Density-matrix bounds for quintet MnB as its bond stretches, (8e, 9o)

The bond length is set to r = 1.5, 1.78, 2.1, 2.6 and 3 Å. At each point H is the Coulomb Hamiltonian of 8 electrons in the 9 natural orbitals of a ⁵A₂ CASSCF/cc-pVDZ solution, with 11 inner orbitals (7 a₁, 2 b₁, 2 b₂) kept full. This finite model is defined by its integrals in double precision, and its lower bounds say nothing about the continuum.

Orbitals at 1.78 Å (C2v labels; main atomic weights):
1 (b₁), 2 (b₂): π; Mn 3d 65%, B 2p 34%
3 (a₁), 4 (a₂): Mn 3dδ
5 (a₁): mixed σ; Mn 4s 73%, B 2p 8%
6 (a₁): mixed σ; Mn 3d 85%, B 2p 9%
7 (b₁), 8 (b₂): π*; B 2p 61%, Mn 3d 35%
9 (a₁): σ*; B 2p 71%, Mn 4s 15%

E(r) is H's lowest quintet eigenvalue, in millihartree (mEh) from −1174.151 hartree. The correlation energy will mean its depth below Φ, the high-spin determinant of these orbitals with most weight in that state. How do the lower bounds hold up along this path, and what do they prove about its shape?

Energy bounds are rounded outwards (lower ones down, upper ones up). The gaps and percentages that follow come from the printed numbers.

⟨H⟩ is linear in the one- and two-electron density matrices (the moments), so its minimum under conditions that every state obeys is a lower bound, here certified in interval arithmetic. The minimizing moments are called the optimum. With annihilators a, occupations n = a†a and their total N, ⟨B†B⟩ ≥ 0 for any linear combination B of monomials aa (D), a†a† (Q) or a†a (G). For aaa (T1) or a†aa (T2), the three-electron terms cancel in ⟨B†B + BB†⟩ ≥ 0. T2′ is ⟨B†B + CC†⟩ ≥ 0, where C is of type a†aa and B adds single annihilators to it. The moments are averaged over the quintet (Ψ's below, too), and obey the sum rules ⟨S²⟩ = 6 and ⟨X(N − 8)⟩ = 0 for X = 1 or a†a.

Full CI gives the trial state Ψ (⁵A₂), which is numerically exact, so the gaps below are the lower bounds' own slack.
r | natural occupations | weight of Φ | correlation energy | E ≤
1.5 Å | 1.84 1.84 1.00 1.00 1.00 0.98 0.16 0.16 0.02 | 0.81 | 178 | −172.99
1.78 Å | 1.66 1.66 1.00 1.00 1.00 0.97 0.34 0.34 0.03 | 0.59 | 234 | −234.01
2.1 Å | 1.40 1.40 1.00 1.00 1.00 0.99 0.60 0.60 0.02 | 0.33 | 308 | −242.26
2.6 Å | 1.21 1.21 1.00 1.00 1.00 1.00 0.79 0.79 0.00 | 0.19 | 401 | −218.07
3 Å | 1.15 1.15 1.00 1.00 1.00 1.00 0.85 0.85 0.00 | 0.15 | 450 | −192.30
At 1.78 Å, 2.1 Å, 2.6 Å and 3 Å, Φ is a poor reference. It may lie well above the Hartree–Fock determinant, which would make the relative gaps there look smaller.

Lower bounds, with each gap as a share of the correlation energy:
r | DQ | DQG | DQG+T1 | DQG+T1+T2′
1.5 Å | −2246 (1165%) | −216.7 (25%) | −198.9 (15%) | −178.29 (3.0%)
1.78 Å | −2577 (1001%) | −281.3 (20%) | −260.5 (11%) | −240.75 (2.9%)
2.1 Å | −2708 (801%) | −276.6 (11%) | −260.44 (5.9%) | −247.26 (1.6%)
2.6 Å | −2700 (619%) | −239.8 (5.4%) | −230.70 (3.1%) | −222.66 (1.1%)
3 Å | −2600 (535%) | −217.2 (5.5%) | −211.00 (4.2%) | −202.72 (2.3%)
mean seconds | 0.1 | 0.2 | 0.6 | 4.3

Next is the DQG optimum, uncertified. An eigenvalue is the least value of a condition's mean square over B with coefficients of norm 1 (– if above −10⁻⁵). At every point another quintet is so close that the optimum may resemble a mixture of states.
r | DQG gap | largest difference from Ψ's occupations | T1 eigenvalue | T2 eigenvalue | gap closed by T1
1.5 Å | 43.71 | 0.17 | −0.039 | −0.071 | 41%
1.78 Å | 47.29 | 0.24 | −0.066 | −0.089 | 44%
2.1 Å | 34.34 | 0.19 | −0.098 | −0.13 | 47%
2.6 Å | 21.73 | 0.14 | −0.10 | −0.17 | 42%
3 Å | 24.9 | 0.24 | −0.11 | −0.14 | 25%

At 1.78 Å, where the DQG gap is largest in mEh, Ψ has the leading weights |221111000⟩ 0.590, |121111100⟩ 0.087, |211111010⟩ 0.087 (digits are occupations of that point's natural orbitals, in order). The DQG optimum violates T1, for example on orbitals 6 [mixed σ] and 9 [σ*]. For B = a₉↑a₆↓a₆↑ (braces are anticommutators), {B†, B} = n₆↑n₆↓n₉↑ + (1−n₆↑)(1−n₆↓)(1−n₉↑) = 1 − n₆↑ − n₆↓ − n₉↑ + n₆↑n₆↓ + n₆↑n₉↑ + n₆↓n₉↑ has the mean 0.016 in Ψ, but −0.024 in that optimum. Alone, this inequality gives E ≥ −280.8, closing 1.1% of the gap.

That optimum also violates T2, for example on orbitals 1 [π], 5 [mixed σ] and 7 [π*]. Take B₁ = a†₅↓a₇↑a₁↓ and B₂ = a†₅↑a₇↑a₁↑.
rounded mean of | Ψ | DQG
{B₁†, B₁} = n₁↓(1−n₅↓)n₇↑ + (1−n₁↓)n₅↓(1−n₇↑) = n₅↓ − n₁↓n₅↓ + n₁↓n₇↑ − n₅↓n₇↑ | 0.035 | 0.037
{B₂†, B₂} = n₁↑(1−n₅↑)n₇↑ + (1−n₁↑)n₅↑(1−n₇↑) | 0.044 | 0.007
{B₁†, B₂} = −[n₇↑ + (1−n₇↑)]a†₁↓a†₅↑a₅↓a₁↑ = −a†₁↓a†₅↑a₅↓a₁↑ | −0.007 | −0.050
In the last column the cross term's size exceeds the Cauchy–Schwarz limit √(0.037×0.007) = 0.016. For B = B₁ + B₂, ⟨B†B + BB†⟩ = 0.037 + 0.007 − 2×0.050 = −0.056, against 0.065 in Ψ. Alone, this 2×2 block gains next to nothing.

At 3 Å, Ψ has the leading weights |111111110⟩ 0.163, |221111000⟩ 0.152, |211111010⟩ 0.139. The DQG optimum violates T1, for example on orbitals 1, 2 [π] and 3, 4 [Mn 3dδ]. Take B₁ = a₄↓a₂↑a₁↑ and B₂ = a₄↓a₄↑a₃↑.
rounded mean of | Ψ | DQG
{B₁†, B₁} = n₁↑n₂↑n₄↓ + (1−n₁↑)(1−n₂↑)(1−n₄↓) = 1 − n₁↑ − n₂↑ − n₄↓ + n₁↑n₂↑ + n₁↑n₄↓ + n₂↑n₄↓ | 0.271 | 0.240
{B₂†, B₂} = n₃↑n₄↑n₄↓ + (1−n₃↑)(1−n₄↑)(1−n₄↓) | 0.000 | 0.001
{B₁†, B₂} = [n₄↓ + (1−n₄↓)]a†₁↑a†₂↑a₄↑a₃↑ = a†₁↑a†₂↑a₄↑a₃↑ | 0.000 | 0.084
In the last column the cross term's size exceeds the Cauchy–Schwarz limit √(0.240×0.001) = 0.015. For B = B₁ − 2B₂, ⟨B†B + BB†⟩ = 0.240 + 4×0.001 − 4×0.084 = −0.092, against 0.271 in Ψ. Alone, this 2×2 block, the better of two tried, gives E ≥ −217.0, closing 0.8% of the gap.

One point's lower bound and another's upper bound enclose E(3 Å) − E(2.1 Å), which the trial energies put at 49.96.
conditions | at least | at most | width over that
DQG | −217.2 − (−242.26) = 25.06 | −192.30 − (−276.6) = 84.3 | 119%
DQG+T1 | −211.00 − (−242.26) = 31.26 | −192.30 − (−260.44) = 68.14 | 74%
DQG+T1+T2′ | −202.72 − (−242.26) = 39.54 | −192.30 − (−247.26) = 54.96 | 31%
DQG+T1+T2′ proves that 2.1 Å is the lowest of these points in this orbital space, whereas DQG+T1 cannot rule out 1.78 Å. That order need not hold for the real molecule.